Delsarte–Yudin bounds for 18 axes on ℝP² with the soft-core repulsion 1/(1 + (r/0.5)³)

N = 18 undirected axes in ℝ³ act as classical particles. Two at an angle θ have the distance r = sin θ. The energy E sums 1/(1 + (r/0.5)³) over all 153 pairs, and E₀ is its minimum. Particles may coincide.

Bounds, including those on the energy's second difference in N, are rounded outwards (lower ones down, upper ones up). Gaps and the slack on the trial come from the printed bounds.

Write 1/(1 + (r/0.5)³) as f(t), with t = cos²θ. The zonal polynomials of ℝP² are P₁ = (3t − 1)/2, P₂ = (35t² − 30t + 3)/8, P₃ = (231t³ − 315t² + 105t − 5)/16, P₄ = (6435t⁴ − 12012t³ + 6930t² − 1260t + 35)/128, P₅ = (46189t⁵ − 109395t⁴ + 90090t³ − 30030t² + 3465t − 63)/256, … By the addition theorem, each structure factor S_k = 1 + (1/9) Σ_pairs P_k(t) is a sum of squares. For h = Σ c_k P_k,
E = 162 c₀ − 9 h(1) + Σ_pairs (f − h) + 9 Σ_(k≥1) c_k S_k,
so E₀ ≥ 162 c₀ − 9 h(1) if h ≤ f and c₁, c₂, … ≥ 0. Numerically f = 0.261 + 0.441 P₁ + 0.250 P₂ + 0.0882 P₃ + 0.0101 P₄ − 0.0137 P₅ − 0.0147 P₆ − 0.00985 P₇ + … The negative P₅ term rules out h = f.

Linear programs find h, and interval arithmetic proves h ≤ f. The dual optimum (uncertified) gives a particle w partners at each contact point t, and its first negative S_k shows the least degree worth trying next.
degree | t (w) with w ≥ 0.01 | f(t) | lower bound | next S_k ≤ −0.002 (k ≤ 30) | seconds
1 | 0.294 (17) | 0.174 | 26.63 | S₂ = −4.9 | 0.03
2 | 0 (7.4), 0.52 (9.6) | 0.111, 0.273 | 31.02 | S₃ = −3.2 | 0.03
3 | 0.092 (10.5), 0.622 (6.5) | 0.126, 0.35 | 32.373 | S₄ = −1.3 | 0.04
4 | 0 (1.2), 0.099 (9), 0.594 (6.6), 1 (0.18) | 0.111, 0.128, 0.326, 1 | 32.5228 | S₇ = −0.64 | 0.03
7 | 0.053 (5.8), 0.137 (4.5), 0.596 (6.5), 1 (0.17) | 0.119, 0.135, 0.327, 1 | 32.5248 | S₁₂ = −0.012 | 0.04
12 | 0.054 (5.8), 0.138 (4.5), 0.596 (6.5), 1 (0.17) | 0.12, 0.135, 0.327, 1 | 32.5248 | S₂₀ = −0.51 | 0.04
20 | 0.049 (4.5), 0.085 (2.1), 0.143 (3.7), 0.596 (6.5), 1 (0.17) | 0.119, 0.125, 0.136, 0.327, 1 | 32.5248 | – | 0.05

The best of 300 descents has, numerically, the point group Th and 2 kinds of site (12 + 6), with t from 0.005 to 0.718. Its S_k start 0, 0.0018, 0.0033, 4×10⁻⁷, 2.6, 1.9, 0.16. Its verified energy gives 32.5248 ≤ E₀ ≤ 32.6076. Random positions average 39.922, so the correlation energy (the amount that the upper bound saves) is 7.314. Relative to the correlation energy, the gap is 82% at degree 1, 22% at 2, 3.2% at 3, 1.2% at 4, 1.1% at 7, 1.1% at 12 and 1.1% at 20.

A short certificate is exactly
h = 0.25628 + 0.4222 P₁ + 0.2307 P₂ + 0.0775 P₃ + 0.0133 P₄,
with h ≤ f proved on 22 subintervals. It has h(1) = 0.99998 against f(1) = 1, so E₀ ≥ 32.5175. Its slack on the trial is 0.0901. From unrounded values, the S_k supply 6.8% of that, including S₂ (4.2%) and S₃ (2.6%). The table shares out the rest, assigning the trial's pairs to the nearest local minimum of f − h.
t | P₁, P₂, P₃, P₄ | f | h | pairs | share of slack
0 | −0.5, 0.375, −0.313, 0.273 | 0.11111 | 0.11111 | 30 | 0.7%
0.087 | −0.37, 0.082, 0.119, −0.232 | 0.12533 | 0.12529 | 66 | 11.6%
0.594 | 0.391, −0.309, −0.335, 0.12 | 0.32578 | 0.32574 | 57 | 80.9%
1 | 1, 1, 1, 1 | 1.00000 | 0.99998 | 0 | 0%

The same h gives E₀ ≥ 0.12814N² − 0.49999N for every N.
N | lower | upper
16 | 24.8040 | 24.8248
17 | 28.5326 | 28.6028
18 | 32.5175 | 32.6076
19 | 36.758 | 36.903
20 | 41.256 | 41.452
With the best bounds for 18, this puts E₀(19) − 2E₀(18) + E₀(17) between 0.07 and 0.46.